Anticommuting sets for the Majorana–Hubbard model on an infinite decorated chain of four sites per cell

The γᵢ are Hermitian, with γᵢγⱼ + γⱼγᵢ = 2δᵢⱼ, and both fermion parities are allowed. A string is a Hermitian product such as iγ₁γ₂, and squares to 1. H is the sum of h over all shifts of the site numbers by multiples of 4. Enclose the ground-state energy per cell, e₀, for
  (a) h = 3iγ₁γ₃ + 3iγ₂γ₃ − iγ₂γ₅ − iγ₂γ₆ + 3iγ₃γ₄ − 2iγ₄γ₆ − γ₂γ₃γ₄γ₆ − γ₂γ₅γ₆γ₇
  (b) h = −iγ₁γ₃ − iγ₂γ₃ + 3iγ₂γ₅ + iγ₂γ₆ + 3iγ₃γ₄ + iγ₄γ₆ − 2γ₁γ₂γ₄γ₅ − 2γ₂γ₃γ₅γ₆ − γ₃γ₄γ₆γ₇ − 2γ₄γ₅γ₇γ₈

Bounds are rounded outwards (lower ones down, upper ones up). Percentages come from the rounded numbers as printed.

(a) Giving each term its own lowest eigenvalue, e₀ ≥ −15. After averaging the state over shifts, a string and its shifts have the same mean. These terms anticommute:
  iγ₁γ₃ with iγ₂γ₃, iγ₃γ₄, γ₂γ₃γ₄γ₆
  iγ₂γ₃ with iγ₂γ₅, iγ₂γ₆, iγ₃γ₄, γ₂γ₅γ₆γ₇
  iγ₂γ₅ with iγ₂γ₆, γ₂γ₃γ₄γ₆, iγ₅γ₇
  iγ₂γ₆ with iγ₄γ₆, iγ₆γ₇, iγ₆γ₉, iγ₆γ₁₀, γ₆γ₇γ₈γ₁₀, γ₆γ₉γ₁₀γ₁₁
  iγ₃γ₄ with iγ₄γ₆
  iγ₄γ₆ with γ₂γ₅γ₆γ₇, iγ₆γ₇, iγ₆γ₉, iγ₆γ₁₀, γ₆γ₇γ₈γ₁₀, γ₆γ₉γ₁₀γ₁₁
  γ₂γ₃γ₄γ₆ with iγ₆γ₇, iγ₆γ₉, iγ₆γ₁₀, γ₆γ₇γ₈γ₁₀, γ₆γ₉γ₁₀γ₁₁
  γ₂γ₅γ₆γ₇ with iγ₆γ₉, iγ₆γ₁₀, iγ₇γ₈, γ₆γ₉γ₁₀γ₁₁
A sum Σ aP of mutually anticommuting strings squares to Σ a², so it is at least −√(Σ a²). Splitting the terms into such groups,
  3iγ₁γ₃ + 3iγ₂γ₃ + 3iγ₃γ₄ ≥ −√(9 + 9 + 9) = −3√3
  −iγ₂γ₆ − 2iγ₄γ₆ − iγ₆γ₉ − γ₆γ₇γ₈γ₁₀ ≥ −√(1 + 4 + 1 + 1) = −√7
  −γ₂γ₅γ₆γ₇ ≥ −1
and e₀ ≥ −1 − 3√3 − √7 ≥ −8.8420.

Putting a = ⟨P⟩ gives Σ⟨P⟩² ≤ 1 on any such set. These inequalities can be added with weights, even where the sets overlap. The weighted sets
  9 × {iγ₁γ₃, iγ₂γ₃, iγ₃γ₄}
  1 × {iγ₄γ₆, γ₂γ₅γ₆γ₇, iγ₆γ₉, iγ₆γ₁₀}
  3 × {iγ₂γ₆, iγ₄γ₆, iγ₆γ₉, γ₆γ₇γ₈γ₁₀}
  2 × {iγ₂γ₆, iγ₄γ₆, iγ₆γ₇, γ₆γ₉γ₁₀γ₁₁}
add up to 9⟨iγ₁γ₃⟩² + 11⟨iγ₂γ₃⟩² + 4⟨iγ₂γ₅⟩² + 6⟨iγ₂γ₆⟩² + 9⟨iγ₃γ₄⟩² + 6⟨iγ₄γ₆⟩² + 3⟨γ₂γ₃γ₄γ₆⟩² + 3⟨γ₂γ₅γ₆γ₇⟩² ≤ 15. By Cauchy–Schwarz, with each squared coupling divided by its coefficient in that sum,
  ⟨h⟩² ≤ 15·(9/9 + 9/11 + 1/4 + 1/6 + 9/9 + 4/6 + 1/3 + 1/3) = 3015/44,
so e₀ ≥ −8.2779.

For an upper bound, start from the state with iγ₁γ₃ = −1, iγ₄γ₆ = 1, repeated every four sites. With c = cos θ and s = sin θ, U = exp(iθG/2) has U†PU = cP + i·sPG if P anticommutes with G. Apply U, with all its repeats, in turn for
  G = iγ₁γ₂, c₁ = 4/5, s₁ = 3/5
  G = iγ₁γ₄, c₂ = 15/17, s₂ = −8/17
  G = iγ₄γ₉, c₃ = 40/41, s₃ = −9/41
Only products of the fixed strings have nonzero means in the starting state, so ⟨iγ₁γ₃⟩ = −c₁c₂c₃ = −480/697, ⟨iγ₂γ₃⟩ = −s₁ = −3/5, ⟨iγ₂γ₅⟩ = −c₁c₂s₃ = 108/697, ⟨iγ₂γ₆⟩ = 0, ⟨iγ₃γ₄⟩ = c₁s₂c₃ = −256/697, ⟨iγ₄γ₆⟩ = c₁c₂c₃ = 480/697, ⟨γ₂γ₃γ₄γ₆⟩ = c₁s₁c₂c₃ = 288/697, ⟨γ₂γ₅γ₆γ₇⟩ = −c₁s₁c₂s₃ = 324/3485. This gives ⟨h⟩ = 3·(−480/697) + 3·(−3/5) − 108/697 + 3·(−256/697) − 2·(480/697) − 288/697 − 324/3485 ≤ −7.0063.

Hence −8.2779 ≤ e₀ ≤ −7.0063, a gap of 18% of the trial energy's depth below the spectrum's mean (at 0). A ring of 16 sites gives −7.132 (uncertified).

(b) Term by term, e₀ ≥ −17. These terms anticommute:
  iγ₁γ₃ with iγ₂γ₃, iγ₃γ₄, γ₁γ₂γ₄γ₅, γ₂γ₃γ₅γ₆, γ₃γ₄γ₆γ₇
  iγ₂γ₃ with iγ₂γ₅, iγ₂γ₆, iγ₃γ₄, γ₁γ₂γ₄γ₅, γ₃γ₄γ₆γ₇
  iγ₂γ₅ with iγ₂γ₆, γ₄γ₅γ₇γ₈, iγ₅γ₇, γ₅γ₆γ₈γ₉
  iγ₂γ₆ with iγ₄γ₆, γ₁γ₂γ₄γ₅, γ₃γ₄γ₆γ₇, iγ₆γ₇, iγ₆γ₉, iγ₆γ₁₀, γ₅γ₆γ₈γ₉, γ₆γ₇γ₉γ₁₀
  iγ₃γ₄ with iγ₄γ₆, γ₁γ₂γ₄γ₅, γ₂γ₃γ₅γ₆, γ₄γ₅γ₇γ₈
  iγ₄γ₆ with γ₁γ₂γ₄γ₅, γ₂γ₃γ₅γ₆, γ₄γ₅γ₇γ₈, iγ₆γ₇, iγ₆γ₉, iγ₆γ₁₀, γ₅γ₆γ₈γ₉, γ₆γ₇γ₉γ₁₀
  γ₁γ₂γ₄γ₅ with γ₃γ₄γ₆γ₇, iγ₅γ₇, γ₅γ₆γ₈γ₉
  γ₂γ₃γ₅γ₆ with γ₄γ₅γ₇γ₈, iγ₅γ₇, iγ₆γ₇, iγ₆γ₉, iγ₆γ₁₀, γ₆γ₇γ₉γ₁₀
  γ₃γ₄γ₆γ₇ with iγ₅γ₇, iγ₆γ₉, iγ₆γ₁₀, iγ₇γ₈, γ₅γ₆γ₈γ₉, γ₇γ₈γ₁₀γ₁₁
  γ₄γ₅γ₇γ₈ with iγ₆γ₇, iγ₈γ₁₀, γ₆γ₇γ₉γ₁₀, γ₈γ₉γ₁₁γ₁₂
Grouping the terms,
  −iγ₁γ₃ − iγ₂γ₃ − γ₃γ₄γ₆γ₇ ≥ −√(1 + 1 + 1) = −√3
  3iγ₃γ₄ + iγ₄γ₆ − 2γ₂γ₃γ₅γ₆ − 2γ₄γ₅γ₇γ₈ ≥ −√(9 + 1 + 4 + 4) = −3√2
  3iγ₂γ₅ + iγ₂γ₆ − 2γ₅γ₆γ₈γ₉ ≥ −√(9 + 1 + 4) = −√14
and e₀ ≥ −3√2 − √3 − √14 ≥ −9.7164.

The weighted sets
  3 × {iγ₃γ₄, iγ₄γ₆, γ₂γ₃γ₅γ₆, γ₄γ₅γ₇γ₈}
  1 × {iγ₂γ₅, iγ₂γ₆, γ₅γ₆γ₈γ₉}
  1 × {iγ₂γ₅, iγ₅γ₇, γ₅γ₆γ₈γ₉}
  4 × {γ₃γ₄γ₆γ₇, iγ₅γ₇, iγ₇γ₈, γ₅γ₆γ₈γ₉}
  4 × {iγ₄γ₆, γ₂γ₃γ₅γ₆, iγ₆γ₇, iγ₆γ₉, iγ₆γ₁₀}
  1 × {γ₄γ₅γ₇γ₈, iγ₈γ₁₀, γ₆γ₇γ₉γ₁₀, γ₈γ₉γ₁₁γ₁₂}
add up to 5⟨iγ₁γ₃⟩² + 4⟨iγ₂γ₃⟩² + 6⟨iγ₂γ₅⟩² + 5⟨iγ₂γ₆⟩² + 7⟨iγ₃γ₄⟩² + 8⟨iγ₄γ₆⟩² + 6⟨γ₁γ₂γ₄γ₅⟩² + 8⟨γ₂γ₃γ₅γ₆⟩² + 4⟨γ₃γ₄γ₆γ₇⟩² + 5⟨γ₄γ₅γ₇γ₈⟩² ≤ 14. By Cauchy–Schwarz,
  ⟨h⟩² ≤ 14·(1/5 + 1/4 + 9/6 + 1/5 + 9/7 + 1/8 + 4/6 + 4/8 + 1/4 + 4/5) = 4853/60,
so e₀ ≥ −8.9936.

For an upper bound, start from the state with iγ₃γ₄ = iγ₂γ₅ = −1, repeated every four sites. Apply U, with all its repeats, in turn for
  G = iγ₂γ₄, c₁ = 15/17, s₁ = −8/17
  G = iγ₃γ₆, c₂ = 40/41, s₂ = −9/41
Then ⟨iγ₁γ₃⟩ = ⟨γ₁γ₂γ₄γ₅⟩ = ⟨γ₂γ₃γ₅γ₆⟩ = 0, ⟨iγ₂γ₃⟩ = −s₁c₂² = 12800/28577, ⟨iγ₂γ₅⟩ = ⟨iγ₃γ₄⟩ = −c₁c₂ = −600/697, ⟨iγ₂γ₆⟩ = −s₁c₂s₂ = −2880/28577, ⟨iγ₄γ₆⟩ = c₁s₂ = −135/697, ⟨γ₃γ₄γ₆γ₇⟩ = ⟨γ₄γ₅γ₇γ₈⟩ = −c₁s₁c₂ = 4800/11849. This gives ⟨h⟩ = −12800/28577 + 3·(−600/697) − 2880/28577 + 3·(−600/697) − 135/697 − 4800/11849 − 2·(4800/11849) ≤ −7.1226.

Hence −8.9936 ≤ e₀ ≤ −7.1226, a gap of 26% of the trial energy's depth below the spectrum's mean (at 0). A ring of 16 sites gives −7.879.